Charge transfer with four strictly correlated electrons on 8 sites of a honeycomb lattice

A finite lattice model has four electrons, at most one per site. Along two unit vectors at 60°, the sites are A (2,0), B (4,0), C (2,1), D (3,1), E (0,2), F (1,2), G (1,3), H (0,4):

    A   B
     C D
  E F
     G
    H

The Coulomb pair energy 60/r is rounded to w = 60, 35, 30, 23, 20, 17, 15 at squared distances r² = 1, 3, 4, 7, 9, 12, 16. For 0 ≤ x ≤ 0.8 the mean occupations are ρ = A 0.6, B 0.5, C 0.5, D x, E 0.8 − x, F 0.1 + x, G 0.9 − x, H 0.6. A plan is a mixture of configurations (lists of occupied sites) with these means, and V(x) is the least mean repulsion of any plan.

The pair energies are
   B  C  D  E  F  G  H
A 30 60 35 30 35 23 17
B    35 60 17 23 20 15
C       60 35 60 35 23
D          23 35 30 20
E             60 35 30
F                60 35
G                   60

Lower bounds. For a potential u on the sites, let c be the least of repulsion minus summed u over the 70 configurations. Averaging over a plan gives V(x) ≥ c + Σ u_i ρ_i(x), a line of slope u_D + u_F − u_E − u_G. Each u below is optimal at the stated x, and a configuration that attains c is in brackets.
1. At x = 0, u = (40, 0, 63, 22, 40, 63, 63, 41) has c = 155 − 144 = 11 (ABFH) and Σuρ = 175.1 − 18x, so V ≥ 186.1 − 18x.
2. At x = 0.8, u = (44, 41, 99, 82, 19, 74, 41, 0) has c = 218 − 241 = −23 (ABDF) and Σuρ = 155.9 + 96x, so V ≥ 132.9 + 96x.
3. Lines 1 and 2 cross at x ≈ 0.47, where u = (30, 0, 66, 22, 4, 41, 38, 15) has c = 203 − 134 = 69 (ABCG) and Σuρ = 101.5 + 21x, so V ≥ 170.5 + 21x.
4. Lines 2 and 3 cross at x ≈ 0.50, where u = (44, 41, 98, 81, 18, 60, 28, 0) has c = 203 − 211 = −8 (ABCG) and Σuρ = 141.5 + 95x, so V ≥ 133.5 + 95x.

Upper bounds. At both ends, and wherever the highest line changes, a plan attains it:
x = 0: 0.4 AEGH + 0.4 BCEG + 0.1 ABFH + 0.1 ACGH costs 0.4·195 + 0.4·177 + 0.1·155 + 0.1·218 = 186.1.
Lines 1 and 3, x = 15.6/39 = 0.4: 0.4 ADFH + 0.4 BCEG + 0.1 ABFH + 0.1 ACGH costs 0.4·177 + 0.4·177 + 0.1·155 + 0.1·218 = 178.9.
Lines 3 and 4, x = 37/74 = 0.5: 0.5 ADFH + 0.3 BCEG + 0.1 ABCG + 0.1 BCFH costs 0.5·177 + 0.3·177 + 0.1·203 + 0.1·191 = 181.
Lines 4 and 2, x = 0.6: 0.4 ADFH + 0.2 BCEG + 0.2 BCFH + 0.1 ABDF + 0.1 ACDG costs 0.4·177 + 0.2·177 + 0.2·191 + 0.1·218 + 0.1·243 = 190.5.
x = 0.8: 0.4 ADFH + 0.2 BCDF + 0.2 BCFH + 0.1 ABDF + 0.1 ACDG costs 0.4·177 + 0.2·273 + 0.2·191 + 0.1·218 + 0.1·243 = 209.7.
Mixing neighbouring plans attains it in between, so V is exact throughout. Its greatest sag below its end-to-end chord is 19.85, and relative to that the largest gap was 13% with 2 lines and 0.50% with 3.

At a kink two potentials are optimal, so their difference stops a combination of counts n from fluctuating:
x | slope | in every optimal plan
0.4 | −18 → 21 | 3n(C) − 10n(A) − 22n(F) − 25n(G) − 26n(H) − 36n(E) = −58, and also n(AE) = 1
0.5 | 21 → 95 | 45n(D) + 27n(B) + 18n(C) + 5n(F) − 24n(G) − 29n(H) = 21, and also n(BD) = 1
0.6 | 95 → 96 | 14n(F) + 13n(G) + n(CDE) = 15, and also n(ABGH) = 2
For any bias b between 21 and 95, V(x) − bx is least at x = 0.5.